Gap between bands 1 and 2 in the continuum model of graphene twisted by 1.5°, with a sublattice mass

Write wave vectors in the basis of two unit moiré reciprocal vectors, the second 60° anticlockwise of the first, so that G has integer entries and K = (1/3, 1/3). In one valley and in meV, layer 1 has 450 σ·p + 15 σz with p = k + G + K, and layer 2 has 450 σ·p − 10 σz with p = k + G − K. Tunnelling from 2 to 1 is T = Σ (40 + 100 σ·n) exp(iq·r), over q = (−1/3, −1/3), (2/3, −1/3), (−1/3, 2/3), where n is q's direction turned anticlockwise by 90°. Number the bands in order as …, −1, 1, …, continuing from the bare cones. Bound Δ = min E₂(k) − max E₁(k).

Bounds, including those on ‖W‖ and |k| below, are rounded outwards (lower ones down, upper ones up). Percentages and bounds on Δ come from the printed numbers.

T is 40 times one sum of three phases on its diagonal, and 100 times two others off it, and the three sums' squared sizes add up to 9. So W, which is all of H but the kinetic term, has ‖W‖ ≤ 3√(40² + 100²) + 15 ≤ 339.

H has no lowest level, so a truncated matrix A gives no bound by itself. In the window |E| < 260, and for |k| ≤ 0.578, an omitted wave keeps a margin d = 450(|G ± K| − 0.578) − 339 − 260. If every d is positive, the omitted block of H − E has an inverse between ±1/d, even while W is being switched on. So by the Schur complement, with N states kept, bands 1 and 2 lie between levels N/2 + 1 and N/2 + 2 of A − R and the same levels of A + R, where R = Σ W|p⟩⟨p|W/d over the omitted states. A bound counts only if it falls inside the window. Where a coarse search puts the edges:

states | least d | E₁ at Γ, in A | certified | E₂ at (1/6, −1/6), in A | certified
24 | 450(√(7/3) − 0.578) − 599 ≈ −172 | 75.85 | no bound | 146.20 | no bound
48 | 450(√(13/3) − 0.578) − 599 ≈ 78 | 75.66 | [74.9, 76.3] | 145.82 | [144.9, 146.4]
108 | 450(√(25/3) − 0.578) − 599 ≈ 440 | 75.665 | [75.664, 75.665] | 145.814 | [145.814, 145.815]

In A, E₁ is too high with 24 states, and E₂ is too high with 24 states. Threefold rotations leave 1/3 of the zone, a polygon with corners Γ = (0, 0), M′ = (1/2, −1/2), M = (0, 1/2), K′ = (2/3, −1/3) and K = (1/3, 1/3).

k | bare cones | E₁ | E₂
Γ | 260, 260 | [75.6, 75.7] | [153.9, 154.0]
M′ | 130, 130 | [32.5, 32.6] | [186.0, 186.1]
K | 0, 260 | [2.7, 2.8] | [217.9, 218.0]
K′ | 0, 260 | [7.1, 7.2] | [217.8, 217.9]

A is affine in k. On a triangle, the top Ritz value of A + R in the centre's states up to band 1 is convex, and so greatest at a corner. Six triangles give E₁ ≤ 107.6:

corners | top Ritz value there
Γ, M, (1/6, 1/6) | 103.1, 52.9, 49.9
Γ, (1/3, −1/6), K | 107.6, 61.4, 50.8
Γ, M′, (1/3, −1/6) | 103.1, 52.9, 50.2
(1/6, 1/6), M, K | 50.9, 49.0, 11.6
(1/3, −1/6), M′, K′ | 51.1, 49.1, 15.7
(1/3, −1/6), K′, K | 52.1, 35.7, 67.1

For E₂, add to A − R a large multiple of the projector on the centre's states up to band 1. By its rank, the least eigenvalue is still at most the level that bounds E₂. That is concave, and so least at a corner. Six triangles give E₂ ≥ 112.9:

corners | least eigenvalue there
Γ, M, (1/6, 1/6) | 117.9, 149.9, 161.0
Γ, (1/3, −1/6), K | 112.9, 153.1, 174.2
Γ, M′, (1/3, −1/6) | 117.9, 149.9, 160.9
(1/6, 1/6), M, K | 156.7, 166.7, 212.5
(1/3, −1/6), M′, K′ | 156.5, 166.7, 212.4
(1/3, −1/6), K′, K | 160.3, 191.1, 157.7

Conversely, E₁ ≥ 75.664 at Γ and E₂ ≤ 145.753 at (5/32, −5/32), found by the bisection below, so Δ ≤ 70.089. The slack is the distance to that, as a share of its size. Now bisect the worst cell repeatedly, each half keeping its parent's bound if that is better.

triangles | max E₁ ≤ | min E₂ ≥ | Δ ≥ | slack | time
6 + 6 | 107.6 | 112.9 | 5.3 | 92% | 0.2 s
24 + 24 | 76.9 | 144.3 | 67.4 | 3.8% | 0.9 s
100 + 100 | 75.665 | 145.715 | 70.050 | 0.056% | 3.8 s

So 70.050 ≤ Δ ≤ 70.089 meV. Discarding the cells whose bounds rule them out puts the maximum within 0.0012 of Γ and the minimum within 0.094 of (5/32, −5/32), up to symmetry, so the gap is indirect.